Two-sided bounds for a Dirac particle in the soft-core Coulomb potential

In the continuum in three dimensions (ħ = c = 1, unit mass), the radial Dirac equations are G′ + κG/r = (1 + E − V)F and F′ − κF/r = (1 − E + V)G, with V = −2/√(r² + 25). Bound the lowest level above −1 for κ = −3 (3d5/2), κ = 2 (3d3/2) and κ = −4 (4f7/2). Errors are relative to the binding energy 1 − E.

Bounds are rounded outwards (lower ones down, upper ones up). Errors come from the printed numbers.

Eliminating F shows that Q = ∫[(G′ + κG/r)²/(1 + E − V) + (1 − E + V)G²] dr vanishes on an eigenfunction. Its denominator is positive for E > −1, as V ≤ 0. Completing the square with any guess y(r) for −F/G gives Q ≥ ∫(1 + y²)(L − E)G² dr, where L = V + (1 − y² + y′ − 2κy/r)/(1 + y²). So E ≥ inf L. Since Q falls as E rises, any G with Q < 0 at a trial energy under 1 puts a level below it (Talman's minimax). Averages are taken in G². From a simple start, and with coefficients from convex optimization, each step adds the term that does best and can be rounded and proved in interval arithmetic, with near ties going to the shorter formula. A few of the others, picked by rank, are compared with it, using unrounded and uncertified optima. The tables give L at a few radii, the lower bound's error, and the time to round and prove it. Errors are measured from the middle of a validated node count's interval.

Take κ = −3 (3d5/2). As V ≥ −2/r, E ≥ √(1 − (2/3)²) ≥ 0.745 (89%).
1. With y = 0.2, L = V + (0.96 + 1.2/r)/1.04 ≥ 0.855, tightest at r ≈ 7.5.
2. Adding e^(−0.2r) removes 98% of the error. That gain would be 97% as large with r/(4 + r²) and 47% with 1/(10 + r). With y = 0.2348 − 0.2348e^(−0.2r), y′ + 6y/r = 1.4088/r + 0.04696(r − 30)e^(−0.2r)/r and L ≥ 0.86503, tightest at r ≈ 6.1 and 10.
3. Adding r/(4 + r²) removes 60% of the error. That gain would be 24% as large with r e^(−r) and 15% with e^(−0.05r). With y = 0.252 − 0.134e^(−0.2r) − 0.3215r/(4 + r²), y′ + 6y/r = 1.512/r + 0.0268(r − 30)e^(−0.2r)/r − 0.3215(28 + 5r²)/(4 + r²)² and L ≥ 0.865171, tightest at r ≈ 4.3 and 9.8.
4. Adding r/(5 + r) removes 57% of the error. That gain would be 98% as large with r e^(−0.1r) and 65% with r/√(25 + r²). With y = 0.226 − 0.08e^(−0.2r) − 0.4017r/(4 + r²) + 0.0401r/(5 + r), y′ + 6y/r = 1.356/r + 0.016(r − 30)e^(−0.2r)/r − 0.4017(28 + 5r²)/(4 + r²)² + 0.0401(35 + 6r)/(5 + r)² and L ≥ 0.865226, tightest at r ≈ 6.9 and 12.
A node count gives 0.86526670 < E < 0.86526671.
step | L(3) | L(5.8) | L(8.4) | L(12) | L(20) | error | time
1 | 0.965 | 0.861 | 0.856 | 0.865 | 0.884 | 7.6% | 20 ms
2 | 0.86982 | 0.86505 | 0.86508 | 0.86513 | 0.86856 | 0.18% | 60 ms
3 | 0.865744 | 0.865194 | 0.865186 | 0.865255 | 0.86714 | 0.071% | 0.1 s
4 | 0.865579 | 0.865241 | 0.865236 | 0.865227 | 0.865607 | 0.030% | 0.2 s
G = r³ e^(−0.39r) has ⟨V⟩ ≈ −0.206910 and ⟨0.39²/(1.8665 − V)⟩ ≈ 0.073408, whose sum is below −0.1335, so E ≤ 0.8665 (0.92%). G = r³ e^(−0.486√(r² + 36)) has ⟨V⟩ ≈ −0.208272024 and ⟨(0.486r/√(36 + r²))²/(1.86527 − V)⟩ ≈ 0.073541190, whose sum is below −0.13473, so E ≤ 0.86527 (0.0024%). The Schrödinger equation gives about 0.86737, rest mass included, which these bounds exclude even without the node count.

Take κ = 2 (3d3/2).
1. With y = −2.22/r + 0.17, y′ − 4y/r = 11.1/r² − 0.68/r and L ≥ 0.851, tightest at r ≈ 0 and 7.2.
2. Adding r/(1 + r) removes 98% of the error. That gain would be 99% as large with e^(−0.2r). With y = −1.12/r − 1.894 + 2.166r/(1 + r), y′ − 4y/r = 5.6/r² + 7.576/r − 2.166(3 + 4r)/(1 + r)² and L ≥ 0.86208, tightest at r ≈ 3.5 and 8.1.
3. Adding r/√(100 + r²) removes 84% of the error. That gain would be 86% as large with r e^(−0.05r). With y = −1.8/r − 0.79 + 0.95193r/(1 + r) + 0.09615r/√(100 + r²), y′ − 4y/r = 9/r² + 3.16/r − 0.95193(3 + 4r)/(1 + r)² − 0.3846(75 + r²)/(100 + r²)^(3/2) and L ≥ 0.862288, tightest at r ≈ 3.0, 6.3 and 11.
A node count gives 0.86232777 < E < 0.86232778.
step | L(3) | L(5.5) | L(8.1) | L(11) | L(20) | error | time
1 | 0.926 | 0.858 | 0.853 | 0.862 | 0.890 | 8.2% | 40 ms
2 | 0.86253 | 0.86233 | 0.86208 | 0.86231 | 0.86316 | 0.18% | 0.1 s
3 | 0.862291 | 0.862302 | 0.862300 | 0.862290 | 0.863133 | 0.029% | 0.2 s
G = r³ e^(−0.39r) has ⟨V⟩ ≈ −0.206910 and ⟨(5/r − 0.39)²/(1.8636 − V)⟩ ≈ 0.070481, whose sum is below −0.1364, so E ≤ 0.8636 (0.92%). G = r³ e^(−0.499√(r² + 36)) has ⟨V⟩ ≈ −0.211109229 and ⟨(5/r − 0.499r/√(36 + r²))²/(1.862336 − V)⟩ ≈ 0.073444447, whose sum is below −0.137664, so E ≤ 0.862336 (0.0060%).

Take κ = −4 (4f7/2). As V ≥ −2/r, E ≥ √(1 − (2/4)²) ≥ 0.8660 (38%).
1. With y = 0.19, L = V + (0.9639 + 1.52/r)/1.0361 ≥ 0.898, tightest at r ≈ 10.
2. Adding e^(−0.2r) removes 96% of the error. That gain would be 96% as large with r/√(100 + r²). With y = 0.203 − 0.1977e^(−0.2r), y′ + 8y/r = 1.624/r + 0.03954(r − 40)e^(−0.2r)/r and L ≥ 0.90266, tightest at r ≈ 6.2 and 13.
3. Adding r/(4 + r²) removes 85% of the error. That gain would be 51% as large with r e^(−0.1r). With y = 0.2259 − 0.057e^(−0.2r) − 0.4343r/(4 + r²), y′ + 8y/r = 1.8072/r + 0.0114(r − 40)e^(−0.2r)/r − 0.4343(36 + 7r²)/(4 + r²)² and L ≥ 0.902839, tightest at r ≈ 8.1 and 16.
A node count gives 0.902871305 < E < 0.902871307.
step | L(5) | L(8.2) | L(11) | L(16) | L(20) | error | time
1 | 0.9409 | 0.9010 | 0.8982 | 0.9027 | 0.9067 | 5.0% | 10 ms
2 | 0.90304 | 0.90283 | 0.90274 | 0.90292 | 0.90392 | 0.22% | 80 ms
3 | 0.903303 | 0.902841 | 0.902860 | 0.902840 | 0.902887 | 0.033% | 0.2 s
G = r⁴ e^(−0.37r) has ⟨V⟩ ≈ −0.1630240 and ⟨0.37²/(1.90327 − V)⟩ ≈ 0.0662855, whose sum is below −0.09673, so E ≤ 0.90327 (0.41%). G = r^4.84 e^(−0.451r) has ⟨V⟩ ≈ −0.1648650193 and ⟨(0.84/r − 0.451)²/(1.9028722 − V)⟩ ≈ 0.0677371412, whose sum is below −0.0971278, so E ≤ 0.9028722 (0.00092%).

Without the node counts, the best bounds above put E(2) − E(−3) between −0.002982 and −0.002890, which fixes the sign of this spin–orbit splitting, and E(−4) − E(2) between 0.040503 and 0.040585.